Boundary terms in a cluster bound for the Kondo–Heisenberg model on the cross-linked ladder at n = 1

Spin-½ electrons move on an infinite one-dimensional lattice with sites A and B in each cell. Each site i also has a localized spin ½, labelled i′. Each cell's bonds, with the far end's cell offset in brackets, are of three types:
  α (legs): A–A(1), B–B(1), with t = 1, J′ = 0.2
  β (rungs): A–B, with t = 2, J′ = 0.8
  γ (diagonals): A–B(1), B–A(1), with t = −0.2, J′ = 0.01
Each site has five bonds.

  H = Σ_bonds [−t T_ij + J′ S_i′·S_j′] + Σ_sites J_K S_i·S_i′,

with T_ij = Σ_σ (c†_iσ c_jσ + h.c.), n_i = n_i↑ + n_i↓ and S_i the spin at i. Here J_K = 1.5. There is n = 1 electron per site, and e is the ground-state energy per site.

Take the cluster A0 A1 B1 A2, with sites numbered 1 to 4 in that order. Sites are named by position, so B1 is site B of cell 1. Which equalities between the means of equivalent operators raise its lower bound on e most, starting from equal weights?

Bounds are rounded outwards (lower ones down, upper ones up). Gaps and percentages come from the printed numbers.

Averaging a ground state over the lattice's symmetries keeps its energy and gives equivalent terms equal means. All sites are equivalent. So if a cluster operator h has the same total coefficient, for each type of term, as one cell of H − μ Σ n_i, then 2e − 2μ = ⟨h⟩, which is at least the lowest level λ of h over all sectors of particle number and Sᶻ. Each bound has its own best μ, and a cluster's means refer to a mixture of the lowest states of h with the right density. The cluster has the bonds α 12 24, β 23, γ 13 34. Equal weights give
  h = −(T_12 + T_24) − 2 T_23 + 0.2(T_13 + T_34) + 0.75(S_1·S_1′ + S_2·S_2′ + S_3·S_3′ + S_4·S_4′) + 0.2(S_1′·S_2′ + S_2′·S_4′) + 0.8 S_2′·S_3′ + 0.01(S_1′·S_3′ + S_3′·S_4′) − μ[0.5(n_1 + n_2 + n_3 + n_4)],
and e ≥ −3.2810 at μ ≈ 0.00. The largest sector has 346 states. Some of the means that should agree are (uncertified)
  S_1·S_1′ −0.638, S_2·S_2′ −0.058, S_3·S_3′ −0.106;
  n_1 0.957, n_2 1.044, n_3 1.043.

Upper bounds come from trial states. Uncorrelated sites, filled at random so as to minimize just the on-site terms, have energy −1.125. A Fermi sea among frozen local spins (hardly any net spin) gives e ≤ −2.2366. Matrix-product states of bond dimension 16, 40 and 100 give e ≤ −2.4763, −2.4888 and −2.4929. A gap is the distance from a lower bound to −2.4929, relative to the energy −1.125 + 2.4929 = 1.3679 gained over the uncorrelated sites.

If operators F and G are equivalent in the lattice, a multiple of F − G may be added to h, and the best one forces ⟨F⟩ = ⟨G⟩. Below, operators are averaged over the permutations generated by (1 4). We write d_i = n_i↑ n_i↓, X_ij = Σ_σ (c†_iσ c_jσ + h.c.) n_i,−σ and S_ij = ½ c†_i σ c_j + h.c. (σ being the Pauli matrices). For the five types of operator whose means disagree most, among simple ones on up to three orbitals, imposing just the most violated relation gives
  n_1 S_2·S_2′ − n_2 S_1·S_1′, with mean 0.598: e ≥ −2.9719;
  S_2·S_2′ − S_1·S_1′, with mean 0.580: e ≥ −2.9713;
  n_1 S_3·S_3′ − n_3 S_1·S_1′, with mean 0.547: e ≥ −3.0824;
  S_1′·S_13 − S_3′·S_13, with mean 0.385: e ≥ −3.2140;
  d_2 − d_1, with mean 0.226: e ≥ −3.1367.
Each step below makes such trials and keeps the best, reoptimizing all coefficients. An arrow is a translation, and ~ another symmetry.
step | F | G | their sites | ⟨F⟩, ⟨G⟩ before | both after | lower bound | its rise as a share of the starting gap
1 | S_2·S_2′ | S_1·S_1′ | A1 → A0 | −0.058, −0.638 | −0.117 | −2.9713 | 39%
2 | n_3 | n_1 | B1 ~ A0 | 1.288, 0.830 | 0.971 | −2.8947 | 10%
3 | d_2 | d_3 | A1 ~ B1 | 0.280, 0.193 | 0.234 | −2.8766 | 2.3%
4 | n_2 S_1·S_2′ | n_1 S_1′·S_2 | A1 A0 ~ A0 A1 | 0.052, 0.015 | 0.019 | −2.8750 | 0.2%
5 | S_1′·S_13 | S_3′·S_13 | A0 B1 ~ B1 A0 | 0.152, 0.001 | 0.004 | −2.8723 | 0.3%
6 | n_2 | n_1 | A1 → A0 | 1.025, 0.992 | 1.000 | −2.8715 | 0.1%
7 | S_2·S_2′ | S_3·S_3′ | A1 ~ B1 | −0.126, −0.178 | −0.133 | −2.8666 | 0.6%
8 | X_21 | X_12 | A1 A0 ~ A0 A1 | 0.391, 0.365 | 0.390 | −2.8664 | 0.03%
9 | S_2′·S_12 | S_1′·S_12 | A1 A0 ~ A0 A1 | 0.010, −0.010 | 0.001 | −2.8658 | 0.1%

Steps 3, 4, 5, 8 and 9 bring in operators that h did not contain. Rounded to three decimals, the final certificate, at μ = −0.779, adds to h
  1.407(S_2·S_2′ − S_1·S_1′) + 0.435(n_3 − n_1) + 0.102(d_2 − d_3) + 0.295(n_2 S_1·S_2′ − n_1 S_1′·S_2) + 0.113(S_1′·S_13 − S_3′·S_13) + 0.306(n_2 − n_1) + 0.373(S_2·S_2′ − S_3·S_3′) + 0.036(X_21 − X_12) + 0.121(S_2′·S_12 − S_1′·S_12).
With 0, 1, 2, … electrons the lowest levels are about −0.63, −3.01, −4.170, −4.173, −4.174, −4.173, −4.157, −1.40, 2.49. The proved minimum gives e ≥ [−4.1736 − 0.779 × 2]/2 = −2.8658.

Optimizing the weights of H's terms imposes 4 relations and gives −2.8732. Whole families (on any orbitals, primed or not) add to that:
family | more relations | lower bound | share of that gap closed
+ S_i·S_j | 3 | −2.8686 | 1.2%
+ n_k S_i·S_j | 9 | −2.8691 | 1.1%
+ d_k S_i·S_j | 9 | −2.8702 | 0.8%
+ S_k·S_ij | 3 | −2.8709 | 0.6%
+ d_i | 2 | −2.8723 | 0.2%
+ n_i d_j | 3 | −2.8726 | 0.2%
+ X_ij | 3 | −2.8728 | 0.1%
+ the families on up to two orbitals together | 11 | −2.8680 | 1.4%
+ the families on up to three orbitals together | 32 | −2.8642 | 2.4%
The single families' largest mismatches at the optimized weights are S_1·S_3′ −0.063 against S_1′·S_3 −0.143; n_3 S_1·S_3′ −0.066 against n_1 S_1′·S_3 −0.130; d_3 S_1·S_3′ −0.014 against d_1 S_1′·S_3 −0.033; S_1′·S_13 0.216 against S_3′·S_13 −0.005; d_1 0.260 against d_3 0.214; n_3 d_1 0.251 against n_1 d_3 0.209; X_23 0.780 against X_32 0.765.
The last row took 0.9 s from a warm start, and the nine chosen relations reach 99.6% of its gain over their starting point.

The gap 0.3713 of the best bound splits among the terms of H by the difference of their uncertified means:
term | coefficient per site | mean in the bound | in the best trial state | part of the gap
S_i·S_i′ | 1.5 | −0.1288 | −0.2628 | −0.201
T_ij on α bonds | −1 | 0.7779 | 0.2192 | 0.559
S_i′·S_j′ on α bonds | 0.2 | −0.1286 | −0.1123 | 0.003
T_ij on β bonds | −1 | 1.5687 | 1.6289 | −0.060
S_i′·S_j′ on β bonds | 0.4 | −0.6738 | −0.5654 | 0.043
T_ij on γ bonds | 0.2 | −0.1515 | −0.0154 | 0.027
S_i′·S_j′ on γ bonds | 0.01 | 0.1082 | 0.0990 | −0.00009

Result: −2.8642 ≤ e ≤ −2.4929, a gap of 27%. The lower bound comes from adding the families on up to three orbitals together, by a separate certificate that is not shown. The best mean-field energy found, −2.2366, is too high by 0.2563 to 0.6276.